Quantum bond vibrations in a C₁₄H₁₀⁻ skeleton with one four-membered ring, one five-membered ring and one seven-membered ring

In a Su–Schrieffer–Heeger model without Coulomb terms, 15 π electrons in all, each of spin ½, move on 14 carbon atoms, bonded along 1–2–3–4–5–6–7–8–4, 3–14–5, 6–13–12–11–10–9–7. The one-electron matrix h has −t on each of the 16 bonds, and each t is the coordinate of its own untruncated oscillator, with the potential (t − 1)²/κ and the quantum ω. In units of an unstrained bond's hopping, κ = 0.4 and ω = 0.2. Enclose the ground energy E, counted from the free oscillators' zero-point energy.

Bounds are rounded outwards (lower ones down, upper ones up), and both terms of a bond's energy are rounded so as to lower it. The tables' gaps come from the printed numbers.

At t = 1, det(x + h) = (x − 1)(x¹³ + x¹² − 15x¹¹ − 15x¹⁰ + 80x⁹ + 78x⁸ − 186x⁷ − 176x⁶ + 179x⁵ + 171x⁴ − 45x³ − 53x² − 5x + 1). The occupied Hückel levels are −2.547, −1.966, −1.485, −1.378, −1.000, −0.730, −0.096, 0.266, the last singly, which before rounding give −18.137. A Lewis structure that doubles 1–2, 3–14, 4–5, 6–13, 7–8, 9–10, at t = 1.4, gives E ≤ −6·2.4 = −14.4.

At any geometry the electrons' energy is at least −tr|X| + μ, with X = h − μ, and tr|X| ≤ tr(A + XA⁻¹X)/2 for every matrix A > 0. That is quadratic in the t's, so H lies above a set of softened harmonic oscillators. For μ = 0 and a diagonal A, each atom adds −A/2. A bond gains −ct², with c the mean of 1/A on its two atoms, and its ground energy is −c/(1 − κc) + (ω/2)(√(1 − κc) − 1).
A = 1.9, as in McClelland's bound, gives E ≥ −14·0.95 − 16(0.6667 + 0.0112) = −24.1464. Better, take A = 1.4 on the one atom with one bond, 1.8 on the eight atoms with two bonds and 2.2 on the five atoms with three bonds:
one bond of type 1–2: c = 40/63, 1 − κc = 47/63, energy −0.8511 − 0.0137
four bonds of type 2–2: c = 5/9, 1 − κc = 7/9, energy −0.7143 − 0.0119
seven bonds of type 2–3: c = 50/99, 1 − κc = 79/99, energy −0.633 − 0.0107
four bonds of type 3–3: c = 5/11, 1 − κc = 9/11, energy −0.5556 − 0.0096
So E ≥ −(1·1.4 + 8·1.8 + 5·2.2)/2 − 1·0.8648 − 4·0.7262 − 7·0.6437 − 4·0.5652 = −23.9363.

From above, relaxing the bonds to t = 1 + κp, with p the bond order, moves the levels to −3.07, −2.41, −1.85, −1.73, −1.26, −0.92, −0.17, 0.35, at an elastic cost of 2.176. From the unrounded levels, that determinant gives E ≤ −20.297, and mixing in states with one phonon and one electron–hole pair gives E ≤ −20.376 (30 ms). The tables give upper minus lower bound relative to the upper bound's gain over Hückel, here 2.239. The choice A = |X|, with μ at the Fermi level, makes the inequality exact at one geometry, but here μ lies on the half-filled level, so |X| is singular. The first two rows are worked above, and the last bound is a separate certificate with a full matrix A.
A | E ≥ | gap
a number | −24.1464 | 168%
by number of bonds | −23.9363 | 159%
optimized (10 ms) | −20.813 | 20%

The optimized A leaves frequencies of 0.55, 0.63, 0.66, 0.69, 0.71, 0.73, 0.73, 0.75, 0.78, 0.81, 0.84, 0.86, 0.86, 0.87, 0.89, 0.91 times ω. Against the determinant it loses 0.516, 28% of that in the potential's minimum and 72% in zero-point energy, while the phonon admixture gains 0.079. Uncertified:
bonds | relaxed t | mean t in the lower bound
1–2 | 1.35 | 1.34
2–3 | 1.18 | 1.19
3–4 | 1.12 | 1.12
3–14 | 1.27 | 1.26
4–5 | 1.18 | 1.17
4–8 | 1.27 | 1.27
5–6 | 1.25 | 1.24
5–14 | 1.15 | 1.17
6–7 | 1.15 | 1.16
6–13, 7–9 | 1.22 | 1.22
7–8 | 1.23 | 1.23
9–10 | 1.28 | 1.27
10–11 | 1.23 | 1.24
11–12 | 1.26 | 1.25
12–13 | 1.26 | 1.26

one change | range of relaxed t | E ≥, optimized A | E ≤ | gap
ω = 0.03 | as above | −20.448 | −20.310 | 6.4%
ω = 0.3 | as above | −20.992 | −20.408 | 26%
ω = 0.5 | as above | −21.318 | −20.463 | 37%
ω = 1 | as above | −22.037 | −20.568 | 60%
κ = 0.1 | 1.03 to 1.08 | −18.863 | −18.697 | 30%
κ = 0.2 | 1.06 to 1.17 | −19.524 | −19.257 | 24%
κ = 0.3 | 1.09 to 1.26 | −20.172 | −19.817 | 21%
κ = 1.2 | 1.23 to 2.12 | −25.886 | −24.896 | 15%
κ = 1.5 | 1.25 to 2.42 | −27.806 | −26.623 | 14%